The vorticity at which a superconducting ring nucleates in a non-uniform field

The linearized Ginzburg–Landau operator H = (−i∇ − A)² acts on the continuum ring 2/3 < r < 1, with ∂ψ/∂r = 0 at r = 2/3 and ∂ψ/∂r = −½ψ at r = 1. The field is B = −4 + 4r², in the hole too, so A_φ = −2r + r³. Which angular factor e^(imφ) has the lowest level E, and what is E?

Bounds are rounded outwards (lower ones down, upper ones up). Gaps come from the printed numbers.

The enclosed flux is Φ = −2r² + r⁴ quanta, and sector m has the potential (m − Φ)²/r². Since −1 ≤ Φ ≤ −56/81, any m < −1 or m > 0 has a higher potential everywhere than the nearer of those two, and can't be lowest. Put r = 2/3 + (1/3)x and call the radial function f(x). For f > 0 obeying the boundary conditions, a sector's lowest level lies within the range of Hf/f (Barta). When its numerator and denominator are expanded in x^j(1 − x)^(n − j), with n the larger degree, Hf/f is a weighted mean of the ratios of their coefficients. Numerical solutions suggest separating the sectors at 2.4.

m = −1: Hf = [−(26244 + 26244x + 6561x²)f″ − (13122 + 6561x)f′ + (625 − 2000x + 1900x² − 80x³ − 554x⁴ + 16x⁵ + 76x⁶ + 16x⁷ + x⁸)f]/(2916 + 2916x + 729x²), with f′(1) = −(1/6)f(1) and f′(0) = 0.
  f = 13 − x², f′ = −2x,
  Hf/f = (60613 + 52732x + 50319x² + 960x³ − 9102x⁴ + 288x⁵ + 1542x⁶ + 192x⁷ − 63x⁸ − 16x⁹ − x¹⁰)/(37908 + 37908x + 6561x² − 2916x³ − 729x⁴).
The ratios are 60613/37908 ≈ 1.60, 658862/416988 ≈ 1.58, 3252492/2053593 ≈ 1.58, 9575424/5963220 ≈ 1.61, 18564768/11307519 ≈ 1.64, 24702408/14631030 ≈ 1.69, 22795344/13083363 ≈ 1.74, 14381712/7984008 ≈ 1.80, 5931144/3182085 ≈ 1.86, 1443420/747954 ≈ 1.93, 157464/78732 ≈ 2.00, all below 2.4.

m = 0: Hf = [−(13122 + 6561x)f″ − 6561f′ + (1568 + 1456x − 264x² − 556x³ − 80x⁴ + 48x⁵ + 14x⁶ + x⁷)f]/(1458 + 729x).
  f = 13 − x², f′ = −2x,
  Hf/f = (46628 + 45172x − 5000x² − 8684x³ − 776x⁴ + 1180x⁵ + 262x⁶ − 35x⁷ − 14x⁸ − x⁹)/(18954 + 9477x − 1458x² − 729x³).
The ratios are 46628/18954 ≈ 2.46, 464824/180063 ≈ 2.58, 2034984/756702 ≈ 2.69, 5137884/1846557 ≈ 2.78, 8246880/2883924 ≈ 2.86, 8729208/2989629 ≈ 2.92, 6094926/2057238 ≈ 2.96, 2708235/906147 ≈ 2.99, 695466/231822 ≈ 3.00, 78732/26244 ≈ 3.00, all above 2.4.

So the ground state has m = −1. Polynomials fitted to flatten Hf/f about the numerical energies, checked exactly, for it and for m = 0, which lies about 1.10 higher:
degree | E ≥ | E ≤ | m = 0 level ≥ | ≤ | E's gap/splitting | seconds
3 | 1.720 | 1.801 | 2.70 | 2.90 | 0.074 | 0.01
4 | 1.729 | 1.759 | 2.832 | 2.846 | 0.027 | 0.02
6 | 1.74336 | 1.74375 | 2.83906 | 2.83930 | 3.5e-4 | 0.02
8 | 1.7435492 | 1.7435569 | 2.8391779 | 2.8391803 | 7.0e-6 | 0.03

The candidate sectors' lowest levels are about 1.744 (m = −1) and 2.839 (m = 0).

The lowest sector as B is scaled:
factor | m | lower | upper
0.3 | 0 | 1.8074 | 1.8075
0.55 | 0 | 2.0484 | 2.0485
0.85 | −1 | 1.8146 | 1.8147
1 | −1 | 1.7435 | 1.7436
1.1 | −1 | 1.7244 | 1.7245
So E is lower at factor 0.85 than at 0.55, although the field is stronger.